Boundary terms in a cluster bound for the Hubbard model with correlated hopping on a two-dimensional net with four-rings and two sites per cell at n = 1

Spin-½ electrons move on an infinite two-dimensional lattice with sites A and B in each cell. Each cell's bonds, with the far end's cell offset in brackets, are of two types:
  α: A–B, A–B(0,1)
  β: B–B(1,0), B–B(1,1)
Coordination numbers are 2 for A, and 6 for B.

  H = Σ_bonds [−t T_ij + κ(X_ij + X_ji)] + Σ_sites U d_i,

with T_ij = Σ_σ (c†_iσ c_jσ + h.c.), n_i = n_i↑ + n_i↓, d_i = n_i↑ n_i↓ and X_ij = Σ_σ (c†_iσ c_jσ + h.c.) n_i,−σ. Here t = 1, κ = 0.4 and U = 4. There is n = 1 electron per site, and e is the ground-state energy per site.

Take the cluster A00 B00 B01 A10 B11, with sites numbered 1 to 5 in that order. Sites are named by position, so B10 is site B of cell (1,0). Which equalities between the means of equivalent operators raise its lower bound on e most, once the weights of H's own terms are optimized?

Bounds are rounded outwards (lower ones down, upper ones up). Gaps and percentages come from the printed numbers.

Averaging a ground state over the lattice's symmetries keeps its energy and gives equivalent terms equal means. So if a cluster operator h has the same total coefficient, for each type of term, as one cell of H − μ Σ n_i, then 2e − 2μ = ⟨h⟩, which is at least the lowest level λ of h over all sectors of particle number and Sᶻ. Each bound has its own best μ, and a cluster's means refer to a mixture of the lowest states of h with the right density. The cluster has the bonds α 12 13 45, β 25 35. Equal weights give
  h = −(2/3)(T_12 + T_13 + T_45) − (T_25 + T_35) + 2(d_1 + d_4) + (4/3)(d_2 + d_3 + d_5) + (4/15)(X_12 + X_13 + X_21 + X_31 + X_45 + X_54) + 0.4(X_25 + X_35 + X_52 + X_53) − μ[0.5(n_1 + n_4) + (1/3)(n_2 + n_3 + n_5)],
and e ≥ −0.7118 at μ ≈ 2.33. The largest sector has 100 states. Some of the means that should agree are (uncertified)
  d_2 0.104, d_3 0.104, d_5 0.124;
  T_12 0.670, T_13 0.670, T_45 0.830;
  X_12 0.358, X_13 0.358, X_45 0.468;
  X_21 0.314, X_31 0.314, X_54 0.362;
  X_25 0.526, X_35 0.526, X_52 0.463, X_53 0.463;
  n_2 1.001, n_3 1.001, n_5 0.937.
The optimized weights, at μ = 2.81, round to
  h = −1.72(T_12 + T_13)/2 − 0.28 T_45 − 2(T_25 + T_35)/2 + 0.68(X_12 + X_13)/2 + 0.12 X_45 + 0.74(X_21 + X_31)/2 + 0.06 X_54 + 1.14(X_25 + X_35)/2 + 0.46(X_52 + X_53)/2 + 4 d_1 + 0.69(d_2 + d_3)/2 + 3.31 d_5 − 2.77 n_1 − 0.04 n_4 − 1.22(n_2 + n_3)/2 − 1.59 n_5.
With 0, 1, 2, … electrons the lowest levels are about 0.00, −3.55, −6.11, −6.87, −6.932, −6.932, −6.936, −6.907, −6.30, −5.01, −3.24. The proved minimum gives e ≥ [−6.9358 + 2.81 × 2]/2 = −0.6579. A separate certificate, not shown, has less rounded coefficients, and its own minimum over all particle numbers gives −0.6560.

Upper bounds come from trial states. Uncorrelated sites, filled at random so as to minimize just the on-site terms, have energy 0. A Hartree–Fock state in a doubled cell (local spins up to 0.46, hardly any net spin) gives e ≤ −0.3170. Separate strips holding 5/6 of the bonds, in matrix-product states of bond dimension 120, give e ≤ −0.3096. A gap is the distance from a lower bound to −0.3170, relative to the energy 0.3170 gained over the uncorrelated sites.

If operators F and G are equivalent in the lattice, a multiple of F − G may be added to h, and the best one forces ⟨F⟩ = ⟨G⟩. We write S_i for the spin at i, Y_ij = Σ_σ (c†_iσ c_jσ + h.c.)(n_i,−σ − n_j,−σ)², S_ij = ½ c†_i σ c_j + h.c. (σ being the Pauli matrices) and R_kij = c†_k↑ c†_k↓ (c_i↓ c_j↑ + c_j↓ c_i↑) + h.c. For the five types of operator whose means disagree most, among simple ones on up to three orbitals, imposing just the most violated relation gives
  S_2·S_15 − S_5·S_24, with mean 0.222: e ≥ −0.6481;
  Y_13 − Y_45, with mean 0.136: e ≥ −0.6503;
  n_1 S_4·S_5 − n_4 S_1·S_2, with mean 0.090: e ≥ −0.6553;
  n_2 S_4·S_5 − n_5 S_1·S_3, with mean 0.089: e ≥ −0.6550;
  S_4·S_5 − S_1·S_3, with mean 0.085: e ≥ −0.6552.
Each step below makes such trials and keeps the best, reoptimizing all coefficients. An arrow is a translation, and ~ another symmetry.
step | F | G | their sites | ⟨F⟩, ⟨G⟩ before | both after | lower bound | its rise as a share of the starting gap
1 | S_2·S_15 | S_5·S_24 | B00 A00 B11 ~ B11 B00 A10 | 0.020, −0.202 | −0.040 | −0.6481 | 2.3%
2 | Y_25 | Y_35 | B00 B11 ~ B01 B11 | 0.804, 0.757 | 0.776 | −0.6460 | 0.6%
3 | S_3·S_15 | S_5·S_24 | B01 A00 B11 ~ B11 B00 A10 | −0.020, −0.070 | −0.068 | −0.6439 | 0.6%
4 | S_1·S_3 | S_4·S_5 | A00 B01 → A10 B11 | −0.215, −0.297 | −0.269 | −0.6420 | 0.6%
5 | n_1 S_3·S_5 | n_4 S_2·S_5 | A00 B01 B11 ~ A10 B00 B11 | −0.244, −0.282 | −0.264 | −0.6409 | 0.3%
6 | S_1·S_35 | S_4·S_25 | A00 B01 B11 ~ A10 B00 B11 | 0.006, −0.014 | −0.002 | −0.6403 | 0.2%
7 | X_15 | X_42 | A00 B11 ~ A10 B00 | 0.161, 0.062 | 0.159 | −0.6401 | 0.1%
8 | n_5 S_1·S_2 | n_5 S_1·S_3 | B11 A00 B00 ~ B11 A00 B01 | −0.231, −0.261 | −0.251 | −0.6396 | 0.1%
9 | S_1·S_45 | S_4·S_12 | A00 A10 B11 ~ A10 A00 B00 | 0.039, 0.020 | 0.028 | −0.6391 | 0.1%
10 | n_2 T_35 | n_3 T_25 | B00 B01 B11 ~ B01 B00 B11 | 0.986, 0.961 | 0.974 | −0.6386 | 0.1%
11 | Y_12 | Y_13 | A00 B00 ~ A00 B01 | 0.539, 0.524 | 0.535 | −0.6381 | 0.1%
12 | R_245 | R_513 | B00 A10 B11 ~ B11 A00 B01 | 0.019, 0.005 | 0.008 | −0.6379 | 0.1%
13 | X_51 | X_24 | B11 A00 ~ B00 A10 | 0.102, 0.091 | 0.100 | −0.6378 | 0.03%
14 | T_24 | T_15 | B00 A10 ~ A00 B11 | 0.049, 0.037 | 0.044 | −0.6374 | 0.1%
15 | S_4·S_15 | S_1·S_24 | A10 A00 B11 ~ A00 B00 A10 | 0.303, 0.284 | 0.298 | −0.6373 | 0.03%

At step 3 the largest mismatch, 0.061 between n_5 T_24 and n_3 T_15, would have gained 0.0001, against 0.0021 for the one kept.

Optimizing the weights of H's terms imposes 16 relations and gives −0.6560. Whole families, with P_ij = c†_i↑ c†_i↓ c_j↓ c_j↑ + h.c., add to that:
family | more relations | lower bound | share of that gap closed
+ S_k·S_ij | 11 | −0.6463 | 2.9%
+ d_k S_i·S_j | 11 | −0.6496 | 1.9%
+ Y_ij | 4 | −0.6497 | 1.9%
+ R_kij | 11 | −0.6499 | 1.8%
+ d_k T_ij | 11 | −0.6516 | 1.3%
+ P_ij | 4 | −0.6519 | 1.2%
+ n_k T_ij | 11 | −0.6520 | 1.2%
+ n_k S_i·S_j | 11 | −0.6529 | 0.9%
+ n_i n_j | 4 | −0.6532 | 0.8%
+ S_i·S_j | 4 | −0.6537 | 0.7%
+ n_i d_j | 11 | −0.6539 | 0.6%
+ X_ij | 4 | −0.6540 | 0.6%
+ n_k n_i n_j | 3 | −0.6549 | 0.3%
+ d_i d_j | 4 | −0.6557 | 0.1%
+ the families on up to two orbitals together | 36 | −0.6407 | 4.5%
+ the families on up to three orbitals together | 105 | −0.6314 | 7.3%
The first eight families' largest mismatches at the optimized weights are S_2·S_15 0.020 against S_5·S_24 −0.202; d_1 S_2·S_4 0.005 against d_4 S_1·S_5 −0.010; Y_13 0.609 against Y_45 0.473; R_215 0.141 against R_524 0.112; d_2 T_45 0.075 against d_5 T_13 0.042; P_12 0.047 against P_45 0.033; n_5 T_24 −0.080 against n_2 T_15 −0.111; n_1 S_4·S_5 −0.234 against n_4 S_1·S_2 −0.324.
The family T_ij, with one relation, gains next to nothing alone and has no row. The last row took 10 s from a warm start, and the 15 chosen relations reach 76% of its gain over their starting point.

The gap 0.3144 of the best bound splits among the terms of H by the difference of their uncertified means:
term | coefficient per site | mean in the bound | in the best trial state | part of the gap
d_i on A | 2 | 0.0658 | 0.0394 | −0.053
d_i on B | 2 | 0.1155 | 0.0861 | −0.059
T_ij on α bonds | −1 | 0.6213 | 0.5077 | 0.114
X_ij on α bonds with i on A | 0.4 | 0.3506 | 0.2635 | −0.035
X_ij on α bonds with i on B | 0.4 | 0.2674 | 0.2452 | −0.009
T_ij on β bonds | −1 | 1.0082 | 0.4380 | 0.570
X_ij on β bonds | 0.8 | 0.4854 | 0.2178 | −0.214

Result: −0.6314 ≤ e ≤ −0.3170, a gap of 99%. The lower bound comes from adding the families on up to three orbitals together, by a separate certificate that is not shown.